Spin conditions in density-matrix bounds: HCP⁺ with C–P at 2.7 Å, (7e, 7o)

The model geometry is linear, with these bond lengths in Å: C–P 1.60; C–H 1.10. From there C–P is set to 2.7 Å, the pieces moving rigidly. H is the Coulomb Hamiltonian of 7 electrons in the 7 natural orbitals of a ²B₁ CASSCF/def2-SVP solution, with 7 inner orbitals (5 a₁, 1 b₁, 1 b₂) kept full. This finite model is defined by its integrals in double precision, and its lower bounds say nothing about the continuum.

Orbitals (C2v labels; main atomic weights):
1 (a₁): P 3sσ
2 (a₁): σ(C–P); C 2s 46%, C 2p 35%
3 (b₂): π(C–P); P 3p 51%, C 2p 49%
4 (b₁): P 3pπ
5 (b₂): π*(C–P); C 2p 51%, P 3p 49%
6 (a₁): σ*(C–P); P 3p 75%, C 2s 9%
7 (b₁): C 2pπ

The determinant Φ with occupations |2221000⟩ and unpaired spins up lies at −378.3769 hartree. E is H's lowest doublet eigenvalue, in millihartree (mEh) from there, and −E will be called the correlation energy. How much does each way of imposing the spin tighten the lower bound, and can the bounds order the doublet and the quartet of this H?

Energy bounds are rounded outwards (lower ones down, upper ones up). The gaps and percentages that follow come from the printed numbers.

⟨H⟩ is linear in the one- and two-electron density matrices (the moments), so its minimum under conditions that every state obeys is a lower bound, here certified in interval arithmetic. The minimizing moments are called the optimum. With annihilators a, occupations n = a†a and their total N, ⟨B†B⟩ ≥ 0 for any linear combination B of monomials aa (D), a†a† (Q) or a†a (G). For aaa (T1) or a†aa (T2), the three-electron terms cancel in ⟨B†B + BB†⟩ ≥ 0. T2′ is ⟨B†B + CC†⟩ ≥ 0, where C is of type a†aa and B adds single annihilators to it.

Full CI (196 ²B₁ functions) gives a state Ψ with the leading weights |2221000⟩ 0.497, |2201200⟩ 0.252, |2211100⟩ 0.187, |2111110⟩ 0.022, |2021002⟩ 0.0074, |2021020⟩ 0.0065 and occupations 1.992, 1.910, 1.253, 0.998, 0.747, 0.067, 0.032. With such a weight, Φ may lie well above the Hartree–Fock determinant, which would make relative gaps look smaller. Ψ proves E ≤ −183.184 and is numerically exact, so a lower bound's gap to that is its own slack. The lowest quartet (⁴B₁, led by |2211100⟩ 0.942, |2011102⟩ 0.014) is at most −174.929 and the lowest sextet (⁶A₁, led by |2111101⟩ 0.979, |1111111⟩ 0.0088) is at most −13.2.

With only ⟨X(N − 7)⟩ = 0, for X = 1 or a†a, every spin is admitted. ⟨X(S_z − 1/2)⟩ = 0 admits every S ≥ 1/2. ⟨S²⟩ = 3/4 can also be put on spin-averaged moments. One can also fix ⟨S²⟩ together with any S_z of the doublet. In the top component, S_z = 1/2, which is Ψ's and has 4 ↑ and 3 ↓ electrons, ⟨S₋S₊⟩ = 3/4 − 1/2×3/2 = 0, so ⟨XS₊⟩ = 0 as well.

Lower bounds on E, with gaps over the correlation energy (– was not run):
imposed | moments | DQG | DQG+T1 | DQG+T1+T2′ | seconds | ⟨S²⟩ at DQG
no spin | 209 | −208.1 (14%) | −196.91 (7.5%) | −185.61 (1.3%) | 0.05/0.09/0.5 | 0.93
S², averaged | 209 | −208.0 (14%) | −196.64 (7.3%) | −185.61 (1.3%) | 0.05/0.1/0.5 | 0.75
S_z = 1/2 alone | 503 | −205.0 (12%) | −194.07 (5.9%) | – | 0.2/0.4 | 1.20
S², S_z = 1/2, S₊ | 503 | −203.00 (11%) | −193.26 (5.5%) | −184.576 (0.76%) | 0.2/0.4/2.8 | 0.75

The top component closes 20% of the averaged DQG gap.

With S_z = 1/2 alone, the DQG optimum breaks ⟨XS₊⟩ = 0 for X = a†₄↓a₄↑.
term of XS₊ | Ψ | that optimum
a†₁↑a†₄↓a₄↑a₁↓ | 0.000 | 0.003
a†₂↑a†₄↓a₄↑a₂↓ | −0.005 | −0.007
a†₃↑a†₄↓a₄↑a₃↓ | −0.062 | 0.014
n₄↓ − n₄↑n₄↓ | 0.134 | 0.204
a†₄↓a†₅↑a₅↓a₄↑ | −0.063 | 0.021
a†₄↓a†₆↑a₆↓a₄↑ | −0.004 | −0.002
a†₄↓a†₇↑a₇↓a₄↑ | 0.000 | −0.010
sum | 0.000 | 0.223

Even in the top component, the DQG optimum violates T1, for example on orbitals 2 [σ(C–P)], 3 [π(C–P)], 5 [π*(C–P)], 6 [σ*(C–P)] and 7 [C 2pπ]. Take B₁ = a₇↑a₆↓a₃↑, B₂ = a₇↑a₃↓a₂↑ and B₃ = a₇↑a₅↓a₂↑ (braces are anticommutators).
rounded mean of | Ψ | DQG
{B₁†, B₁} = n₃↑n₆↓n₇↑ + (1−n₃↑)(1−n₆↓)(1−n₇↑) = 1 − n₃↑ − n₆↓ − n₇↑ + n₃↑n₆↓ + n₃↑n₇↑ + n₆↓n₇↑ | 0.290 | 0.292
{B₂†, B₂} = n₂↑n₃↓n₇↑ + (1−n₂↑)(1−n₃↓)(1−n₇↑) | 0.023 | 0.027
{B₃†, B₃} = n₂↑n₅↓n₇↑ + (1−n₂↑)(1−n₅↓)(1−n₇↑) | 0.019 | 0.013
{B₁†, B₂} = [n₇↑ + (1−n₇↑)]a†₃↑a†₆↓a₃↓a₂↑ = a†₃↑a†₆↓a₃↓a₂↑ | −0.015 | −0.022
{B₁†, B₃} = [n₇↑ + (1−n₇↑)]a†₃↑a†₆↓a₅↓a₂↑ = a†₃↑a†₆↓a₅↓a₂↑ | −0.053 | −0.070
{B₂†, B₃} = [n₂↑n₇↑ − (1−n₂↑)(1−n₇↑)]a†₃↓a₅↓ = −(1 − n₂↑ − n₇↑)a†₃↓a₅↓ | −0.006 | −0.019
For B = B₁ + 2B₂ + 3B₃, the last column gives ⟨B†B + BB†⟩ = 0.292 + 4×0.027 + 9×0.013 − 4×0.022 − 6×0.070 − 12×0.019 = −0.219, against 0.103 in Ψ. Alone, this 3×3 block gives E ≥ −202.78, closing 1.1% of the gap.

There too, the DQG optimum violates T2, for example on orbitals 2 [σ(C–P)], 3 [π(C–P)], 5 [π*(C–P)] and 6 [σ*(C–P)]. Take B₁ = a†₆↓a₃↓a₂↓ and B₂ = a†₂↑a₅↑a₂↓.
rounded mean of | Ψ | DQG
{B₁†, B₁} = n₂↓n₃↓(1−n₆↓) + (1−n₂↓)(1−n₃↓)n₆↓ = n₆↓ + n₂↓n₃↓ − n₂↓n₆↓ − n₃↓n₆↓ | 0.539 | 0.564
{B₂†, B₂} = (1−n₂↑)n₂↓n₅↑ + n₂↑(1−n₂↓)(1−n₅↑) | 0.019 | 0.003
{B₁†, B₂} = [n₂↓ + (1−n₂↓)]a†₂↑a†₃↓a₆↓a₅↑ = a†₂↑a†₃↓a₆↓a₅↑ | −0.072 | −0.097
In the last column the cross term's size exceeds the Cauchy–Schwarz limit √(0.564×0.003) = 0.041. For B = B₁ + 4B₂, ⟨B†B + BB†⟩ = 0.564 + 16×0.003 − 8×0.097 = −0.164, against 0.267 in Ψ. Alone, this 2×2 block gives E ≥ −202.91, closing 0.5% of the gap.

With averaged moments, the DQG optimum violates T1, for example on orbitals 3 [π(C–P)] and 5 [π*(C–P)]. For B = a₅↑a₃↓a₃↑, {B†, B} = n₃↑n₃↓n₅↑ + (1−n₃↑)(1−n₃↓)(1−n₅↑) = 1 − n₃↑ − n₃↓ − n₅↑ + n₃↑n₃↓ + n₃↑n₅↑ + n₃↓n₅↑ has the mean 0.001 in the averaged Ψ, but −0.015 in that optimum.

The quartet is bounded with averaged moments and ⟨S²⟩ = 15/4. With the top component's bounds and the two trial energies, that encloses its height above the doublet.
conditions | quartet ≥ | at least | at most
DQG | −198.7 | −198.7 − (−183.184) = −15.516 | −174.929 − (−203.00) = 28.071
DQG+T1 | −185.86 | −185.86 − (−183.184) = −2.676 | −174.929 − (−193.26) = 18.331
DQG+T1+T2′ | −176.625 | −176.625 − (−183.184) = 6.559 | −174.929 − (−184.576) = 9.647
DQG+T1+T2′ proves that the doublet is the lower of the two in these orbitals, and the last rung pins the splitting to a width of 3.088, or 37% of the trial energies' difference.